Ground-state conditions that use the Hamiltonian: 6 electrons in 6 orbitals of the molecule O=C1CC(O)=N1 with its C4–O5 bond stretched to 1.70 Å

The molecule C₃H₃NO₂ (SMILES O=C1CC(O)=N1, with its heavy atoms numbered from the left), with its C4–O5 bond stretched from 1.30 to 1.70 Å. Bond lengths in Å: C3–C4 1.50; C4–N 1.30. We keep 6 electrons in 6 delocalized RHF/6-31G orbitals, named by their main parts, and freeze the other 38. Filled in the mean field: 1 = σ(C3–C4) + σ(C4–O5), 2 = σ(C3–C4) − σ(C4–O5), 3 = π(C4–N). Empty: 4 = π*(C4–N), 5 = σ*(C4–O5) − σ*(C3–C4), 6 = σ*(C4–O5) + σ*(C3–C4).

H = Σ h_pq E_pq + ½ Σ (pq|rs)(E_pq E_rs − δ_qr E_ps), where E_pq = a_p†a_q + b_p†b_q, and a and b annihilate up and down electrons. Our bounds are for this finite model, defined by these rounded integrals, with h_pq = h_qp, (pq|rs) = (qp|rs) = (rs|pq) and all others zero. Repulsion integrals under 15 were replaced by their mean field. All energies are in millihartree.
h11 = −2960, h22 = −2650, h33 = −2308, h44 = −2215, h55 = −2237, h66 = −1951, h12 = −57, h15 = −208, h16 = 212, h25 = 208, h26 = 203, h34 = −292, h56 = −61
(11|11) = 594, (11|22) = 461, (11|33) = 348, (11|44) = 432, (11|55) = 482, (11|66) = 548, (22|22) = 535, (22|33) = 310, (22|44) = 375, (22|55) = 537, (22|66) = 420, (33|33) = 483, (33|44) = 473, (33|55) = 326, (33|66) = 361, (44|44) = 522, (44|55) = 411, (44|66) = 429, (55|55) = 589, (55|66) = 428, (66|66) = 593
(12|12) = 122, (13|13) = 19, (14|14) = 40, (15|15) = 80, (16|16) = 91, (25|25) = 143, (26|26) = 67, (34|34) = 141, (45|45) = 29, (46|46) = 18, (56|56) = 55
(11|12) = 70, (11|15) = 57, (11|16) = −49, (11|25) = −67, (11|26) = −26, (11|34) = 106, (11|56) = −36, (22|12) = −62, (22|16) = −40, (22|25) = 47, (22|26) = −24, (22|34) = 79, (22|56) = 45, (33|12) = 24, (33|15) = 38, (33|16) = −41, (33|25) = −61, (33|26) = −54, (33|34) = −51, (33|56) = 19, (44|12) = 18, (44|15) = 68, (44|16) = −67, (44|25) = −72, (44|26) = −71, (44|34) = 17, (44|56) = 20, (55|12) = −77, (55|15) = 46, (55|16) = −62, (55|25) = 34, (55|26) = −36, (55|34) = 96, (55|56) = 47, (66|12) = 105, (66|15) = 27, (66|25) = −99, (66|26) = −25, (66|34) = 88, (66|56) = −39
(12|16) = 18, (12|25) = −74, (12|56) = −55, (13|14) = 26, (13|45) = 18, (14|35) = 16, (14|45) = 28, (14|46) = −19, (15|16) = −42, (15|25) = −60, (15|26) = −44, (15|34) = 34, (16|26) = 58, (16|34) = −29, (16|56) = −28, (25|26) = 37, (25|34) = −21, (25|56) = 27, (26|34) = −23, (26|56) = −35, (35|45) = 16

We want to raise a lower bound on the energy E of the lowest singlet by using that it is an eigenstate, and not just any state. The variational 2-RDM (two-electron reduced density matrix) lower bound, or bootstrap, is a semidefinite program. Its unknowns are the one- and two-body moments (expectation values), and it minimizes ⟨H⟩ under conditions that the true state meets. The moments that it finds, the minimizer, need not be those of any state. They can be taken real, and averaged over spin rotations and the changes of orbitals' signs that leave H unchanged. They obey the sum rules ⟨N⟩ = 6, ⟨E_pq N⟩ = 6⟨E_pq⟩ and ⟨S²⟩ = 0, with ⟨b_p†a_q S₊⟩ = 0 since S₊ = Σ a_p†b_p annihilates a singlet. The usual conditions are ⟨O†O⟩ ≥ 0 for every O that removes two electrons (the P condition), adds two (Q) or moves one (G), and each splits into a singlet and a triplet block by the spin of O. We first tried the removal, attachment and spin-flip conditions below on top of P, Q and G, with thresholds just under the exact ones, but together they closed under 1% of the gap. So, to give them more to do, we start with P and Q alone. At each step we try further conditions, going on to larger ones, up to a limit, if none gains much. We shortlist them by their results, and from that list keep the cheapest that gains at least three quarters as much as the best.

For orbital 1, say, α1 = a1†a1, β1 = b1†b1, α1′ = 1 − α1, n1 = E11, m1 = 2 − n1, S1 is its spin, and z1, s1 and d1 project on zero, single and double occupation. A configuration lists the number of electrons in each orbital. The upper bound comes from a trial state, here the lowest singlet eigenvector, at −10106.212. Its main configurations, with their weights rounded down, are 222000 93.4%, 220200 2.8%, 202020 1.4%, 112020 0.44%, 022020 0.21%, 121110 0.19%. Numbers are computed in floating point unless they are called proved. Proved bounds are rounded outwards. Unproved energies and gains can be off by 1 in their last digit, as we round them so that they add up. Working uses the printed numbers, an expectation value given without working uses the unrounded moments, and a 0 may be a small number rounded.

If O takes the state into sectors whose energies are all at least E + Δ, then ⟨O†[H, O]⟩ ≥ Δ⟨O†O⟩. With O a combination of single annihilators (removal) or creators (attachment), this is a matrix condition on the two-body moments, as in the extended Koopmans theorem. For spin flips, O is a combination of the a_p†b_q, and we add the same inequality for O†, which cancels the three-body terms.

We need proved thresholds Δ. The trial state proves E ≤ −10106.211, and P, Q and G prove these bounds on the neighbouring sectors, all rounded outwards.
Removing an electron gives a doublet, at least −9588.317. So removal energies are at least −9588.317 − (−10106.211) ≥ 517.
Adding an electron gives a doublet, at least −9946.794. So attachment energies are at least −9946.794 − (−10106.211) ≥ 159.
Flipping a spin gives a triplet, at least −9926.134. So spin-flip energies are at least −9926.134 − (−10106.211) ≥ 180.

Step 1. P and Q give −10265.820, which leaves a gap of 159.608. We show a few of the moments, rounded, in units of 10⁻³. We mostly pick ones that differ a lot from the trial state's, or that a test below depends on.
moment | meaning | trial state | minimizer
d6 | orbital 6 doubly occupied | 5 | 67
m3 | holes in π(C4–N) | 64 | 114
m3n6 | holes in π(C4–N) times electrons in orbital 6 | 2 | 217
n5n6 | electrons in orbital 5 times electrons in orbital 6 | 5 | 226
E42E53 | electrons from orbital 2 to π*(C4–N) and from π(C4–N) to orbital 5 | −8 | −446
E52E43 | electrons from orbital 2 to orbital 5 and from π(C4–N) to π*(C4–N) | 40 | 599
E61E52 | electrons from orbital 1 to orbital 6 and from orbital 2 to orbital 5 | −17 | −700
Against the trial state, the minimizer changes the terms of H that move no electrons by +153.74. Among the others, it saves most on moving two electrons from orbitals 1 and 2 to orbitals 5 and 6 (−51.59), then two electrons from orbital 1 and π(C4–N) to π*(C4–N) and orbital 6 (−34.97), then a pair from π(C4–N) to π*(C4–N) (−29.13).
With K = n4 + n5 + n6 electrons excited, ⟨K(K − 1)⟩/⟨K⟩ would be 1 for double excitations alone. It is 1.07 in the trial state and 4.89 in the minimizer, whose excitations come in larger bunches.

The largest Δ at which each condition holds in the trial state is 551 for removal, 189 for attachment and 245 for spin flips, and in the minimizer 540, 114 and 101. That leaves out the eigenvectors of the right-hand side's matrix with eigenvalues under 0.0001.

At each step we search separately for broken removal, attachment and spin-flip inequalities, and reserve up to two numbered tests for them in this step, and up to one in each later step, even if other kinds of test promise more. To find the other numbered tests, we scan thousands of simple inequalities at the minimizer, and pick a few that it breaks, favouring short ones with a large estimated gain.

(1) This tests the energy of flipping a spin in orbitals 2, 3, 4, 5 and 6, with O = 4 a2†b3 − 3 a5†b4 − 3 a6†b4. We write out the commutator's largest terms, with the moments as plain numbers, and add the others last.
⟨[O†, [H, O]]⟩ = ⟨−1869 E43² − 1049 E52E43 − 1702 E52² + 1040 E42E53 + 1768.5 m2n5 − (2149/3) E62E43 − 1500.75 m3n5 + …⟩ = −1869(−0.5442) − 1049(0.5994) − 1702(−0.2925) + 1040(−0.4461) + 1768.5(0.2213) − (2149/3)(0.5048) − 1500.75(0.2179) + 47.94 ≈ 172.92
⟨O†O + OO†⟩ = ⟨8 m2 + 8 m3 + 9 n4 + (9/2) n5 + (9/2) n6 − 8 m2m3 − (9/2) n4n5 − (9/2) n4n6 + (32/3) S2·S3 + 6 S4·S5 + 6 S4·S6 + 9 E65 − 12 E65n4 − 6 E45E64 + 8 E32E54 + 16 E52E34 + 8 E32E64 + 16 E62E34⟩ = 1.4514
With Δ = 180, ⟨[O†, [H, O]]⟩ − Δ⟨O†O + OO†⟩ = 172.92 − 180(1.4514) ≈ −88.33, which is impossible. The trial state gives 1165.5. Mixing in 88.33/1253.83 ≈ 7% of the trial state would repair it, so alone it can close at most that much of the gap.

(2) This tests the energy of adding an electron to π(C4–N) and π*(C4–N), with O = a3† − a4†.
⟨O†[H, O]⟩ = ⟨163 + 411 m3n4 − 158 E43² − 692.5 m3 − 534 z3 − 505 d4 + 332 n6 + …⟩ = 163 + 411(0.2212) − 158(−0.5442) − 692.5(0.1136) − 534(0.0773) − 505(0.0794) + 332(0.1108) + (−73.4) ≈ 143.24
⟨O†O⟩ = ⟨1 + ½ m3 − ½ n4 + E43⟩ = 1.077
With Δ = 159, ⟨O†[H, O]⟩ − Δ⟨O†O⟩ = 143.24 − 159(1.077) ≈ −28, which is impossible. The trial state gives 32.79. So alone it can close at most 28/60.79 ≈ 46% of the gap.

(3) Let T = S2 + S5 + S6, the spin of orbitals 2, 5 and 6, and X = s5 − s2 − s6. If just 5 is singly occupied, X = 1 and a spin is left over, so T² ≥ ¾. Otherwise X ≤ 0. So T² ≥ ¾X.
⟨T² − ¾X⟩ = ⟨(3/2) s2 + (3/2) s6 + 2 S2·S5 + 2 S2·S6 + 2 S5·S6⟩ = (3/2)(−40) + (3/2)(−23) + 2(−2) + 2(0) + 2(−4) = −106.5, which is impossible. The trial state gives 15.

Erdahl's T1 condition is ⟨O†O + OO†⟩ ≥ 0 for any sum O of products of three annihilators. The three-body terms cancel. T2 is like T1, but for products of a creator followed by two annihilators. Braces limit O to some orbitals. Three sets in braces give the orbitals for each of O's three factors. Doublet or quartet limits O to that spin. We can ask that a few orbitals have a positive reduced density matrix, with only the electron numbers and spins that the other orbitals can complete. Its higher moments are new unknowns, shared with any other condition on those orbitals.
A condition's cost is its number of Lagrange multipliers: one for an equation or inequality, and r(r + 1)/2 for each spin block with r rows, which makes 2034 for P, Q and G. Its least eigenvalue is that of its matrix at the current minimizer, in the moments' units, with a row for each distinct product of operators. Its gain is the rise in the bound when we add it and solve again. A density matrix has a row for each allowed state. Higher moments are chosen to make the least eigenvalue as large as possible, even where kept conditions share them.
To search for good orbitals for a type of condition, we estimate the gains of many choices, solve with up to three of the most promising, and list the best. Other candidates may just take the orbitals of a numbered test. In all we solve with 15 conditions, and list 11.
condition | cost | least eigenvalue | gain
(2) alone | 1 | – | 3.454
(1) alone | 1 | – | 0.982
(3) alone | 1 | – | 4.544
removal energies ≥ 517 | 21 | – | 0.000
attachment energies ≥ 159 | 21 | – | 5.033
T2 on {2,6} | 39 | −22 | 6.193
density matrix of {2,5,6} | 105 | −7.1 | 32.326
doublet T1 on {1,4}{3,5}{1,2,4} | 136 | −85 | 46.008
triplet G | 666 | −58 | 7.412
spin-flip energies ≥ 180 | 666 | – | 1.632
singlet G | 666 | −706 | 148.032
We keep singlet G, and the gap falls to 11.576.

Step 2. The unit is now 10⁻⁴.
moment | meaning | trial state | minimizer
d4 | π*(C4–N) doubly occupied | 301 | 365
m3n5 | holes in π(C4–N) times electrons in orbital 5 | 58 | 711
n4n5 | electrons in π*(C4–N) times electrons in orbital 5 | 58 | 785
E41E53 | electrons from orbital 1 to π*(C4–N) and from π(C4–N) to orbital 5 | −347 | −1821
E51E62 | electrons from orbital 1 to orbital 5 and from orbital 2 to orbital 6 | 847 | 513
⟨K(K − 1)⟩/⟨K⟩ is 2.63, against 1.07 in the trial state.

(4) This tests the energy of flipping a spin in orbitals 4, 5 and 6, with O = a4†b4 + a5†b5 + a6†b6.
⟨[O†, [H, O]]⟩ = ⟨24 E41E53 + 160 E51E25 + (176/3) E51E62 + 80 E21n5 + 376 S3·S4 + (116/3) E61E43 + (352/3) E62E15 + …⟩ = 24(−0.1821) + 160(−0.0214) + (176/3)(0.0513) + 80(0.0329) + 376(−0.0055) + (116/3)(0.0521) + (352/3)(−0.0156) + 1.25 ≈ −2.79
⟨O†O + OO†⟩ = ⟨n4 + n5 + n6 − 2 d4 − 2 d5 − 2 d6 + (8/3) S4·S5 + (8/3) S4·S6 + (8/3) S5·S6⟩ = −0.0022
With Δ = 180, ⟨[O†, [H, O]]⟩ − Δ⟨O†O + OO†⟩ = −2.79 − 180(−0.0022) ≈ −2.39, which is impossible. The trial state gives 6.16. So alone it can close at most 2.39/8.55 ≈ 28% of the gap.

(5) X = α1′ + α3′ + β4 − β3′ − α4 takes integer values, so X(X − 1) ≥ 0.
⟨½X(X − 1)⟩ = ⟨β3′ + α4 + α1′α3′ − α1′β3′ − α1′α4 + α1′β4 − α3′β3′ − α3′α4 + β3′α4 + α3′β4 − β3′β4 − α4β4⟩ = 331 + 332 + 116 − 135 − 136 + 137 − 350 − 330 + 294 + 294 − 330 − 365 = −142, which is impossible. The trial state gives 9.4.

The stability condition is ⟨[O†, [H, O]]⟩ ≥ 0 for every combination O of the E_pq, which keeps N and S and so can't lower the energy.
We solve with 13 conditions, and list 10.
condition | cost | least eigenvalue | gain
(4) alone | 1 | – | 0.040
attachment energies ≥ 159 | 21 | – | 0.000
removal energies ≥ 517 | 21 | – | 0.000
T2 on {3,4} | 39 | −87 | 1.001
doublet T1 on {4}{3,4}{1,2,5} | 45 | −156 | 2.192
density matrix of {1,3,4} | 105 | −15 | 3.870
doublet T1 on {1,4}{3,5}{1,2,4} | 136 | −157 | 3.600
stability condition | 666 | – | 0.000
spin-flip energies ≥ 180 | 666 | – | 0.103
triplet G | 666 | −287 | 4.778
The last addition has cut the gain of attachment energies ≥ 159 from 5.033 to 0.000. We keep the density matrix of {1,3,4}, and the gap falls to 7.706.

Step 3.
moment | meaning | trial state | minimizer
z2 | orbital 2 empty | 176 | 217
m1n5 | holes in orbital 1 times electrons in orbital 5 | 254 | 431
m2n4 | holes in orbital 2 times electrons in π*(C4–N) | 40 | 378
n4n5 | electrons in π*(C4–N) times electrons in orbital 5 | 58 | 364
E51² | a pair from orbital 1 to orbital 5 | −949 | −1271
⟨K(K − 1)⟩/⟨K⟩ is 1.88, against 1.07 in the trial state.

(6) This tests the amplitude for moving two electrons from orbitals 2 and 5 to orbitals 1 and 6 with the T1 operators u = a1b5a6, v = b1a5a6, w = a2a5b5 and x = a2a5b6, writing (u,v) for ⟨u†v + vu†⟩.
(u,u) = ⟨α1β5α6 + α1′β5′α6′⟩ = ⟨α1′ − α1′β5 − α1′α6 + β5α6⟩ = 138 − 113 − 65 + 41 = 1
(v,v) = ⟨β1α5α6 + β1′α5′α6′⟩ = ⟨β1′ − β1′α5 − β1′α6 + α5α6⟩ = 138 − 113 − 66 + 36 = −5, which is already impossible
(w,w) = ⟨α2α5β5 + α2′α5′β5′⟩ = ⟨α2′ − α2′α5 − α2′β5 + α5β5⟩ = 233 − 208 − 211 + 247 = 61
(x,x) = ⟨α2α5β6 + α2′α5′β6′⟩ = ⟨α2′ − α2′α5 − α2′β6 + α5β6⟩ = 233 − 208 − 47 + 41 = 19
(u,v) = ⟨−a1†b5†b1a5⟩ = 10
(u,w) = ⟨−a1†a6†a5a2⟩ = −42
(u,x) = 0
(v,w) = ⟨−a6†b1†b5a2⟩ = 31
(v,x) = ⟨−a2†b6†b1a6⟩ = −27
(w,x) = ⟨−b6†b5α2′ + b6†b5α5⟩ = −24 + 33 = 9
For O = u − v + w − x, (O,O) = 1 + (−5) + 61 + 19 − 2(10) + 2(−42) − 2(0) − 2(31) + 2(−27) − 2(9) = −162, which is impossible. The trial state gives 29.8. So alone it can close at most 162/191.8 ≈ 84% of the gap.

(7) The spin of orbital 2 can't pair fully with orbitals 1 and 6 at once. They have spin j ≤ 1, and its product with a spin ½ is at least −(j + 1)/2. So S2·(S1 + S6) ≥ −s2.
⟨s2 + S1·S2 + S2·S6⟩ = 32 + (−29) + (−23) = −20, which is impossible. The trial state gives 24.8. So alone it can close at most 20/44.8 ≈ 45% of the gap.

We solve with 14 conditions, and list 10.
condition | cost | least eigenvalue | gain
(7) alone | 1 | – | 0.061
(6) alone | 1 | – | 1.016
(6) with any coefficients | 10 | −46 | 1.084
attachment energies ≥ 159 | 21 | – | 0.000
removal energies ≥ 517 | 21 | – | 0.000
T2 on {2,6} | 39 | −19 | 0.087
density matrix of {1,2,6} | 105 | −5.3 | 1.648
doublet T1 on {1,5}{1,2,5}{2,5,6} | 136 | −63 | 2.396
triplet G | 666 | −102 | 2.457
spin-flip energies ≥ 180 | 666 | – | 0.000
We keep doublet T1 on {1,5}{1,2,5}{2,5,6}, and the gap falls to 5.310.

Step 4.
moment | meaning | trial state | minimizer
d4 | π*(C4–N) doubly occupied | 301 | 348
m2m3 | holes in orbital 2 times holes in π(C4–N) | 38 | 340
m2n4 | holes in orbital 2 times electrons in π*(C4–N) | 40 | 367
S4·S6 | spin correlation of π*(C4–N) and orbital 6 | −1 | 38
E41E53 | electrons from orbital 1 to π*(C4–N) and from π(C4–N) to orbital 5 | −347 | −902
Against the trial state, the minimizer changes the terms of H that move no electrons by +7.25. Among the others, it saves most on moving two electrons from orbital 1 and π(C4–N) to π*(C4–N) and orbital 5 (−1.68), then a pair from orbital 1 to π*(C4–N) (−1.60), then a pair from orbital 2 to orbital 5 (−1.34).
⟨K(K − 1)⟩/⟨K⟩ is 1.80, against 1.07 in the trial state.

(8) The spin of orbital 6 can couple to π*(C4–N) only while that holds one electron, and S4·S6 is −¾ in a singlet and ¼ in a triplet. So S4·S6 ≤ ¼ s4.
⟨¼ s4 − S4·S6⟩ = ¼(21) − 38 ≈ −33, which is impossible. The trial state gives 12.5. So alone it can close at most 33/45.5 ≈ 73% of the gap.

We solve with 29 conditions, and list 12. From a long list like this one we also drop some at random, but never the best of all.
condition | cost | least eigenvalue | gain
(8) alone | 1 | – | 0.076
attachment energies ≥ 159 | 21 | – | 0.000
removal energies ≥ 517 | 21 | – | 0.000
(8) for every choice of orbitals | 30 | – | 0.076
T1 on {1,3,4,5} | 220 | −34 | 0.602
T2 on {4,5}†{3,4}{1,3,5} | 308 | −97 | 0.833
spin-flip energies ≥ 180 | 666 | – | 0.000
triplet G | 666 | −74 | 0.925
T2 on {3,4,5}†{3,4}{1,5,6} | 837 | −96 | 1.412
T1 on {1,2,3,4,5} | 875 | −100 | 1.884
doublet T1 on {1,3,4}{1,4,5}{1,2,4,6} | 903 | −100 | 2.486
T1 on {3,4}{1,3,5}{1,2,4,5,6} | 925 | −102 | 2.606
We keep doublet T1 on {1,3,4}{1,4,5}{1,2,4,6}, and the gap falls to 2.824.

Step 5.
moment | meaning | trial state | minimizer
d5 | orbital 5 doubly occupied | 221 | 238
m1n4 | holes in orbital 1 times electrons in π*(C4–N) | 61 | 154
m3n5 | holes in π(C4–N) times electrons in orbital 5 | 58 | 205
n4n5 | electrons in π*(C4–N) times electrons in orbital 5 | 58 | 185
E51² | a pair from orbital 1 to orbital 5 | −949 | −1123
⟨K(K − 1)⟩/⟨K⟩ is 1.35, against 1.07 in the trial state.

(9) This tests the amplitude for moving two electrons from orbital 1 and π(C4–N) to π*(C4–N) and orbital 5 with the T2 operators u = b5†a1a5, v = b5†a3a4, w = b5†a2a5 and x = b3†a4a5.
(u,u) = ⟨α1α5β5′ + α1′α5′β5⟩ = ⟨α5 − α1′α5 + α1′β5 − α5β5⟩ = 23
(v,v) = ⟨α3α4β5′ + α3′α4′β5⟩ = ⟨α4 − α3′α4 + α3′β5 − α4β5⟩ = 15
(w,w) = ⟨α2α5β5′ + α2′α5′β5⟩ = ⟨α5 − α2′α5 + α2′β5 − α5β5⟩ = 31
(x,x) = ⟨β3′α4α5 + β3α4′α5′⟩ = ⟨1 − β3′ − α4 − α5 + β3′α4 + β3′α5 + α4α5⟩ = 9458
(u,v) = ⟨a1†a5†a4a3⟩ = −10
(u,w) = ⟨a2†a1α5 − a2†a1β5⟩ = 10
(u,x) = ⟨−a4†b5†b3a1⟩ = 341
(v,w) = ⟨a2†a5†a4a3⟩ = 3
(v,x) = ⟨a5†b5†b3a3⟩ = 82
(w,x) = ⟨−a4†b5†b3a2⟩ = −206
For O = 20u + 13v − 12w − x, (O,O) = 400(23) + 169(15) + 144(31) + 9458 + 520(−10) − 480(10) − 40(341) − 312(3) − 26(82) + 24(−206) = −5995, which is impossible. The trial state gives 8242. So alone it can close at most 5995/14237 ≈ 42% of the gap.

(10) This tests the amplitude for moving an electron from orbital 1 to orbital 2 with the T1 operators u = a1b4a6, v = a2b4a6, w = a1b4a5 and x = a1a4b5.
(u,u) = ⟨α1β4α6 + α1′β4′α6′⟩ = ⟨α1′ − α1′β4 − α1′α6 + β4α6⟩ = 122 − 39 − 51 + 10 = 42
(v,v) = ⟨α2β4α6 + α2′β4′α6′⟩ = ⟨α2′ − α2′β4 − α2′α6 + β4α6⟩ = 233 − 28 − 52 + 10 = 163
(w,w) = ⟨α1β4α5 + α1′β4′α5′⟩ = ⟨α1′ − α1′β4 − α1′α5 + β4α5⟩ = 122 − 39 − 81 + 53 = 55
(x,x) = ⟨α1α4β5 + α1′α4′β5′⟩ = ⟨α1′ − α1′α4 − α1′β5 + α4β5⟩ = 122 − 38 − 74 + 53 = 63
(u,v) = ⟨−a2†a1 + a2†a1β4 + a2†a1α6⟩ = −67 + 12 + (−29) = −84
(u,w) = ⟨−a6†a5α1′ + a6†a5β4⟩ = −(−31) + 0 = 31
(u,x) = ⟨−a6†b4†b5a4⟩ = 3
(v,w) = ⟨a2†a6†a5a1⟩ = −12
(v,x) = 0
(w,x) = ⟨−a4†b5†b4a5⟩ = −13
For O = 8u + 4v − 3w − x, (O,O) = 64(42) + 16(163) + 9(55) + 63 + 64(−84) − 48(31) − 16(3) − 24(−12) − 8(0) + 6(−13) = −848, which is impossible. The trial state gives 599. So alone it can close at most 848/1447 ≈ 59% of the gap.

T2′ extends T2 by letting each of its two squares add its own single annihilators, on any of the same orbitals, to O.
We solve with 24 conditions, and list 12.
condition | cost | least eigenvalue | gain
(9) alone | 1 | – | 0.070
(10) alone | 1 | – | 0.082
removal energies ≥ 517 | 21 | – | 0.000
attachment energies ≥ 159 | 21 | – | 0.000
T2 on {1,2,6} | 423 | −5.7 | 0.050
triplet G | 666 | −81 | 0.513
spin-flip energies ≥ 180 | 666 | – | 0.000
doublet T1 on {1,2,4,5,6} | 820 | −16 | 0.696
T1 on {1,2,4,5,6} | 875 | −16 | 0.705
T1 on {3,4}{1,3,5}{1,2,4,5,6} | 925 | −17 | 0.289
T2′ on {1,2,3,4,5,6}†{1,2,3}{1,2,3} | 2382 | −22 | 0.813
doublet T1 | 2485 | −30 | 1.563
We keep doublet T1, and the gap falls to 1.261.

How much does the threshold matter? The least attachment energy, from the sectors' lowest eigenvalues, is 167.9. We impose the attachment condition with several thresholds, valid or not.
Δ | bound at the start | with our other additions
59 | −10265.820 | −10107.473
159 | −10260.787 | −10107.473
194 | −10246.821 | −10107.368
219 | −10227.206 | −10101.975
289 | −10093.540 | over 100 above the trial state
From Δ = 219 on, a result lies above the trial state's −10106.212. So a threshold that is only guessed can give a false bound.

Our five additions cost 4295. Leaving out each addition in turn would lose 21.480, 0.000, 0.000, 0.000 and 1.563. So doublet T1 on {1,3,4}{1,4,5}{1,2,4,6}, for one, could now be dropped. For comparison, P, Q and G leave 6.798 alone, or 0.100 with all of T2′.

For the conditions that we kept, the Lagrange multipliers write H as a constant plus terms with nonnegative expectation values (a sum-of-squares certificate, too long to print). Rounding them and the trial state, checking in exact arithmetic and rounding the result outwards proves −10107.473 ≤ E ≤ −10106.211.
Evaluating the certificate in the trial state shows where the remaining gap is, rounded so as to add up: 0.081 in P, 0.065 in Q, 0.410 in singlet G, 0.001 in the density matrix of {1,3,4} and 0.704 in doublet T1. The other conditions have under 0.001 each.